Grand potential of free fermions on a three-dimensional net with coordination 3, 4 and 7 at T = 1/2

The infinite net has sites A, B and C in each cell (r₁,r₂,r₃). The bonds are A–A(0,0,1), A–B, A–B(0,1,0), A–B(0,0,−1), A–C, A–C(0,0,−1), B–C(1,0,0) and their translates, where a bare letter means cell 0. Spinless fermions hop with the one-particle matrix h, whose elements are −1 on every bond, with site energies 1 on A and −1 on B, C measured from the chemical potential. With Boltzmann's constant 1, bound W = −1/6 − T ln 2 − Ω, where Ω is the grand potential per site.

Bounds are rounded outwards (lower ones down, upper ones up), and the gaps between them come from the printed numbers.

Over h's eigenvalues ε, Ω = ⟨ε⟩/2 − T⟨ln 2cosh(ε/2T)⟩. So W is the mean of g(x) = (1/2) ln cosh(√x) over the spectrum of x = h². As a sum of T ln(1 + x/ν²) over Matsubara frequencies ν, g has derivatives of alternating sign. The absolute entries of h map the site weights (3, 2, 2) to (19, 13, 10), at most 13/2 times as much, so x ≤ 169/4.

Summing the squares in a row of hᵏ gives the diagonal of h²ᵏ.
At A, h²: 8×1² = 8; h⁴: 8² + 21×1² = 85; h⁶: 2×14² + 3×11² + 2×10² + 4² + 19×2² + 37×1² = 1084; h⁸: 85² + 2×24² + 2×22² + 2×21² + 4×20² + 4×19² + 2×18² + 4×16² + 14² + 3×10² + 26×4² + 16×3² + 34×2² + 30×1² = 16165.
At B, h²: 5×1² = 5; h⁴: 5² + 2×2² + 18×1² = 51; h⁶: 3×11² + 2×9² + 3×4² + 2×3² + 17×2² + 32×1² = 691; h⁸: 51² + 28² + 2×24² + 22² + 2×21² + 4×20² + 6×17² + 4×16² + 10² + 2×9² + 2×6² + 2×5² + 22×4² + 14×3² + 18×2² + 44×1² = 11239.
At C, h²: 4×1² = 4; h⁴: 4² + 2×2² + 13×1² = 37; h⁶: 2×10² + 9² + 8² + 4² + 4×3² + 12×2² + 29×1² = 474; h⁸: 37² + 28² + 3×22² + 2×18² + 4×17² + 4×16² + 14² + 2×9² + 2×6² + 24×4² + 14×3² + 10×2² + 44×1² = 7457.

For k = 0, 1, …, the moments mₖ = ⟨xᵏ⟩ begin 1, 17/3, 173/3, 2249/3, 34861/3, 204049, 11709677/3, 79140307. The means of (169/4 − x)xᵏ begin 439/12, 727/4, 6747/4, 240637/12, 3442921/12, 56614135/12.

A Gauss, Radau or Lobatto rule replaces the spectrum by a few weighted nodes with the same moments up to order K, fixing none, one or both ends of x's range as nodes. The others are the roots of a polynomial that is orthogonal under the weight which vanishes at those ends. The rule integrates a Hermite interpolant of g, whose remainder has one sign, so rules with a node at 0 give lower bounds and the others upper bounds.
K = 1: Lobatto gives (439/507) g(0) + (68/507) g(169/4), so W ≥ 0.389.
   Gauss gives g(17/3), so W ≤ 0.848.
K = 2: Radau gives (230/519) g(0) + (289/519) g(173/17), so W ≥ 0.695.
   Radau gives 0.9813 g(2181/439) + 0.01874 g(169/4) ≈ 0.7592 + 0.0544, so W ≤ 0.814.
K = 3: Lobatto gives 0.4024 g(0) + 0.5940 g(6747/727) + 0.003644 g(169/4) ≈ 0 + 0.6996 + 0.0106, so W ≥ 0.710.
   Gauss, from the roots of 115x² − 1903x + 4152, gives 0.7292 g(2.586) + 0.27081 g(13.962) ≈ 0.3479 + 0.4122, so W ≤ 0.761.
K = 4: Radau, from the roots of 1038x² − 25445x + 121619, gives 0.3066 g(0) + 0.5930 g(6.507) + 0.1004 g(18.01) ≈ 0 + 0.5526 + 0.1783, so W ≥ 0.730.
   Radau, from the roots of 2064519x² − 30747011x + 57565608, gives 0.67224 g(2.1961) + 0.32678 g(12.697) + 0.00097654 g(169/4) ≈ 0.282 + 0.469 + 0.003, so W ≤ 0.754.
K = 5: Lobatto, from the roots of x² − 22.915394x + 102.33539, gives 0.2927 g(0) + 0.5806285 g(6.077787) + 0.1264375 g(16.83761) + 0.0002089 g(169/4) ≈ 0 + 0.516575 + 0.215607 + 0.000607, so W ≥ 0.7327.
   Gauss, from the roots of 223732x³ − 6697135x² + 46281207x − 43783144, gives 0.480466 g(1.12108) + 0.464930 g(8.66319) + 0.0546043 g(20.1495) ≈ 0.115138 + 0.523733 + 0.103633, so W ≤ 0.7426.

Gaps are relative to the last row's midpoint, W ≈ 0.738, and some odd K are skipped.
K | W ≥ | W ≤ | gap/W
6 | 0.7364 | 0.7414 | 0.68%
7 | 0.7367 | 0.7389 | 0.30%
8 | 0.7374 | 0.7386 | 0.16%
10 | 0.73772 | 0.73799 | 0.037%
12 | 0.737803 | 0.737869 | 0.0089%
14 | 0.737821 | 0.737838 | 0.0023%
These rules and 14 exact moments took 0.3 s. The high-temperature series begins 17/12 − 173/72 + 2249/270 − 592637/15120 ≈ −31.85, with growing terms. At K = 8, knowing only x ≤ 169/2 gives W ≤ 0.7388, and having no ceiling W ≤ 0.7389, which multiply the gap by 1.2 and 1.3.

Now reverse the hopping's sign on the A–B(0,0,−1) bonds.
At A, h²: 8×1² = 8; h⁴: 8² + 2×2² + 21×1² = 93; h⁶: 2×16² + 12² + 3×11² + 2×8² + 6×3² + 11×2² + 31×1² = 1276.
At B, h²: 5×1² = 5; h⁴: 5² + 2² + 18×1² = 47; h⁶: 3×11² + 9² + 5² + 11×2² + 34×1² = 547.
At C, h²: 4×1² = 4; h⁴: 4² + 2² + 13×1² = 33; h⁶: 9² + 3×8² + 2×3² + 2×2² + 31×1² = 330.
The moments become 1, 17/3, 173/3, 2153/3, 30445/3, 472387/3, …, first differing at m₃. With the same K for both models, it takes K = 7 to prove that this raises Ω, by W ≤ 0.7361 against the old bound, W ≥ 0.7367.